A moment bootstrap for the Hubbard model on the square lattice with diagonal bonds at n = 7/4

Spin-½ electrons move on an infinite two-dimensional lattice. The bond vectors, in the lattice basis, are of two types:
  α (sides): (1,0), (0,1), with t = 1
  β (diagonals): (1,1), (1,−1), with t = −0.2
Each site has eight bonds.

  H = −Σ_bonds t T_ij + Σ_sites U d_i,

with T_ij = Σ_σ (c†_iσ c_jσ + h.c.), n_i = n_i↑ + n_i↓ and d_i = n_i↑ n_i↓. Here U = 10. There are n = 7/4 electrons per site, and e is the ground-state energy per site. Which families of operators raise the lower bound on e most?

Bounds on e are rounded outwards (lower ones down, upper ones up), and a tiny safety margin can shift even round values. Gaps and percentages come from the rounded bounds.

For any operators O_a, the matrix ⟨O_a† O_b⟩ is positive semidefinite. The expectation values (moments) of a ground state averaged over the symmetries of H obey this. So the least energy of all symmetric moments that do, and that have the given density, is a lower bound, which a sum of squares certifies. Sites are named by position, so 10 is the site at (1,0). The equation of motion
  [c↑(11), H] = 0.2 [c↑(00) + c↑(02) + c↑(20) + c↑(22)] − [c↑(01) + c↑(10) + c↑(12) + c↑(21)] + 10 n↓(11) c↑(11)
suggests which O to try.

Positive density matrices on single bonds, kept throughout, give e ≥ 6.2999. At that optimum the amplitudes g = ⟨c†_i↑ c_j↑⟩ around a site have Σg² = 8 × 0.125² ≈ 0.125, above Pauli's limit ⟨n↑⟩(1 − ⟨n↑⟩) = 0.875 × 0.125 ≈ 0.109. Operators are taken from windows: those of radius 0 and 1, counted in bonds, around the sites 00 01 02 10 11 hold 5 and 19 sites. Taking as O every c_i and c†_i in the largest window gives 6.4949. That optimum has Σg² = 4 × 0.108² + 4 × 0.090² ≈ 0.079. The site is empty, spin up, spin down or doubly occupied with probabilities 0, 0.125, 0.125 and 0.750, for which Cauchy–Schwarz allows 0.125(√0 + √0.750)² ≈ 0.094. Adding b_iσ = (2n_i,−σ − 1)c_iσ gives 6.5269.

Upper bounds come from trial states. Uncorrelated sites, filled at random so as to minimize just the on-site terms, have energy 7.5. A Hartree–Fock state with no appreciable local spins and about equal densities on all sites gives e ≤ 6.7093. Separate strips holding 3/4 of the bonds, in matrix-product states of bond dimension 50, give e ≤ 6.7212. A gap is the distance from a lower bound to 6.7093, relative to the energy 7.5 − 6.7093 = 0.7907 gained over the uncorrelated sites.

Each round now tries every remaining family and keeps the best. One-site operators fill the window of radius 1, and the others that of radius 0, which has 8 bonds. Here a pair i, j is a bond; l is two bonds from i; ñ_i = n_i − 1; S is the spin. Adjoints and all spin components are included. The 4-site ρ is the density matrix of the sites 00 01 10 11. A ground state also has ⟨[H, O]⟩ = 0, which is tried for number-conserving O of low degree whose equation needs no new moments. Each entry is the rise of the rounded lower bound, in percent of the distance 0.1824 from 6.5269 to the upper bound, and 0 stands for anything under 0.05.
family | new moments at first | round 1 | round 2 | round 3 | round 4 | round 5
{n_i, n_i², S_i, c†_i c_j} | 132 | 0 | 0.2 | 0 | 0 | 0.1
{c_i c_i, c_i c_j} | 53 | 0 | 0 | 0 | 0 | 0
ñ_i c_j | 103 | 5.6 | 1.9 | kept | kept | kept
S_i c_j | 119 | 14.6 | kept | kept | kept | kept
c†_i c_j c_j | 108 | 0 | 1.0 | 0.4 | kept | kept
S_i S_j | 20 | 0 | 0 | 0 | 0 | 0
ñ_i b_j | 103 | 5.2 | 0.9 | 0.4 | 0.1 | 0.1
c†_i c_l | 9 | 0 | 0 | 0 | 0 | 0
S_i c_l | 68 | 0.1 | 0.2 | 0.2 | 0.2 | kept
4-site ρ | 157 | 0 | 0.5 | 0.2 | 0.1 | 0.1
⟨[H, O]⟩ = 0 | 0 | no equations | no equations | no equations | 0.1 | 0.1
Once S_i c_j is in, the gain from c†_i c_j c_j grows from 0% to 1.0%. Once S_i c_j is in, the gain from 4-site ρ grows from 0% to 0.5%. Most of what ñ_i b_j offered in round 1 is also supplied by S_i c_j.

In the ladder each row adds to those above it. The last columns are some uncertified means at one optimum. Sums and limits use their unrounded values.
added | moments | largest matrix | seconds for this solve alone | lower bound | gap | d_i | T_ij on α | T_ij on β | S_i·S_j on α | S_i·S_j on β | Σg² | its Cauchy–Schwarz limit
bonds only | 18 | 4 | <0.1 | 6.2999 | 52% | 0.750 | 0.500 | −0.500 | 0.000 | 0.000 | 0.125 | 0.094
c_i | 29 | 19 | <0.1 | 6.4949 | 27% | 0.750 | 0.430 | −0.361 | −0.006 | −0.011 | 0.079 | 0.094
b_i | 51 | 38 | <0.1 | 6.5269 | 23% | 0.750 | 0.419 | −0.338 | −0.007 | −0.014 | 0.072 | 0.094
S_i c_j | 170 | 54 | 0.2 | 6.5535 | 20% | 0.752 | 0.416 | −0.336 | −0.016 | −0.021 | 0.071 | 0.102
ñ_i c_j | 303 | 70 | 0.3 | 6.5570 | 19% | 0.752 | 0.415 | −0.335 | −0.014 | −0.018 | 0.071 | 0.103
c†_i c_j c_j | 468 | 86 | 0.5 | 6.5578 | 19% | 0.752 | 0.415 | −0.336 | −0.014 | −0.018 | 0.071 | 0.103
S_i c_l | 547 | 90 | 0.7 | 6.5581 | 19% | 0.752 | 0.415 | −0.336 | −0.015 | −0.017 | 0.071 | 0.103
ñ_i b_j | 772 | 106 | 1 | 6.5583 | 19% | 0.752 | 0.415 | −0.336 | −0.014 | −0.017 | 0.071 | 0.103
all the others at once | 1041 | 106 | 3 | 6.5593 | 19% | 0.752 | 0.415 | −0.338 | −0.014 | −0.015 | 0.072 | 0.103

From the bound 6.5583 after round 5, leaving out c_i costs 0.0740; S_i c_j costs 0.0174; b_i costs 0.0113; ñ_i c_j costs 0.0012; S_i c_l costs 0.0003; c†_i c_j c_j costs 0.0002; ñ_i b_j costs 0.0002.

The gap 0.1500 of the best bound splits among the terms of H by the difference of their uncertified means:
term | coefficient per site | mean in the bound | in the best trial state | part of the gap
d_i | 10 | 0.7524 | 0.7656 | 0.132
T_ij on α bonds | −2 | 0.4147 | 0.4079 | 0.014
T_ij on β bonds | 0.4 | −0.3379 | −0.3274 | 0.004

Result: 6.5593 ≤ e ≤ 6.7093, a gap of 19%.